The head of the 1 ← 0 band of ⁹Be¹⁰⁹Ag

For the ²Σ⁺ state of ⁹Be¹⁰⁹Ag, with electron spin ignored, let ρ = r/(2.216 Å) > 0 be the scaled bond length and z = 1 − 1/ρ. At rotational quantum number J, in cm⁻¹,

H_J = 0.4124(−d²/dρ² + J(J + 1)/ρ²) + V, V = 106000z² − 94000z³ − 175000z⁴ − 278000z⁵ + 1900000z⁶.

The constant B = 0.4124 belongs to the reduced mass 8.3234 u. V was fitted to B3LYP/def2-TZVPP energies from 1.89 to 2.84 Å (rms error 4 cm⁻¹ about its unrounded minimum) and made to keep a single well outside that range; the rounded numbers define H_J.

Its eigenvalues are E(v, J), v = 0, 1, …. The R branch has lines R(J) = E(1, J + 1) − E(0, J). Find a J at which they stop rising and turn back, and prove it. All claims are about this model, not about experiment.

Bounds, including derived ones, are rounded outwards (lower ones down, upper ones up). Widths come from the rounded bounds, not all of which are printed.

An uncertified grid solution has rotational constants B₀ = 0.410068 and B₁ = 0.405324. With m = J + 1 the lines are then near 410.25 + 0.815392m − 0.004744m², highest at J ≈ 84.9. The centrifugal term −4Dm³, with D = 0.4124²/106000 = 1.60×10⁻⁶, moves this to 73.7, and the grid's own lines peak at J = 70. A proof needs opposite signs for

R(70) − R(69) = E(1, 71) − E(1, 70) − E(0, 70) + E(0, 69),
R(71) − R(70) = E(1, 72) − E(1, 71) − E(0, 71) + E(0, 70).

Upper bounds alone decide neither. Sharp lower bounds up to v = 1 need a rough one on v = 2. Sturm's theorem gives V ≥ 64700(z + 0.009)² − 14 on z < 1. This Kratzer potential has the exact levels 64700·1.009²·(1 − g/n²) − 14, with g = 64700/0.4124 = 156886.518 and n = v + ½ + √(g + (J + ½)²). Hence E(2, 69) ≥ 2740.6 (n = 404.640234), E(2, 70) ≥ 2794.8 (n = 404.814265), E(2, 71) ≥ 2849.8 (n = 404.990705) and E(2, 72) ≥ 2905.4 (n = 405.169552).

At J = 71, the 2 functions ρ^(490.3 + k) exp(−477ρ), k = 0, 1, have Ritz values θ = 2262.14, 2647.67, rounded up. The residuals (H − θᵢ)φᵢ of the Ritz vectors have the Gram matrix

G ≈ [71.09, −25.96; −25.96, 270.6].

The distances to 2849.8 are d = 587.7, 202.1. Lehmann's lower bounds are the eigenvalues of the matrix form of Temple's formula,

θᵢδᵢⱼ − Gᵢⱼ/√(dᵢdⱼ) ≈ [2262.01, 0.08; 0.08, 2646.32],

namely E(0, 71) ≥ 2262.01 and E(1, 71) ≥ 2646.32.

The table's first two rows take their upper bounds from ρ^490.3 to ρ^491.3, times exp(−477ρ), and each later row adds one power at either end. Widths of enclosures are relative to 2B = 0.8248, the spacing of lines near the band's origin. Bounds that are not printed are kept to 7 decimals. Lehmann's times leave out optimizing the Kratzer potential and the exponents.

lower bounds | width of E(0, 71) | width of E(1, 71) | R(70) − R(69) | R(71) − R(70) | time
Kratzer | 4760% | 13400% | [−150, 150] | [−150, 150] | 200 ms
Lehmann, 2 functions | 16% | 164% | [−1.5, 1.6] | [−1.6, 1.6] | 20 ms
Lehmann, 4 functions | 0.046% | 155% | [−1.3, 1.4] | [−1.3, 1.3] | 30 ms
Lehmann, 6 functions | 0.0091% | 0.20% | [0.0116, 0.0150] | [−0.0026, 0.0011] | 30 ms
Lehmann, 8 functions | 1.2×10⁻⁵% | 0.030% | [0.01307, 0.01354] | [−0.00095, −0.00041] | 40 ms
Lehmann, 10 functions | 1.2×10⁻⁵% | 0.00022% | [0.0133147, 0.0133182] | [−0.0006648, −0.0006607] | 40 ms

Both signs are first decided with 8 functions. The last row gives

J | E(0, J) | E(1, J + 1) | R(J)
69 | [2150.9570841, 2150.9570842] | [2592.2150404, 2592.2150419] | [441.2579562, 441.2579578]
70 | [2206.1520551, 2206.1520552] | [2647.4233277, 2647.4233295] | [441.2712725, 441.2712744]
71 | [2262.0708253, 2262.0708254] | [2703.3414350, 2703.3414371] | [441.2706096, 441.2706118]

So the R branch of ⁹Be¹⁰⁹Ag turns back at J = 70, about 31.0 cm⁻¹ above the band's origin. The rigid estimate 84.9 is 15 lines too late, and the corrected one, 73.7, is 4 lines too late.

Gaps and ratios use the printed bounds unless stated. Intermediate decimals and uncertified values are each rounded from full precision, but the formula for the lines and both estimates of J use the printed constants.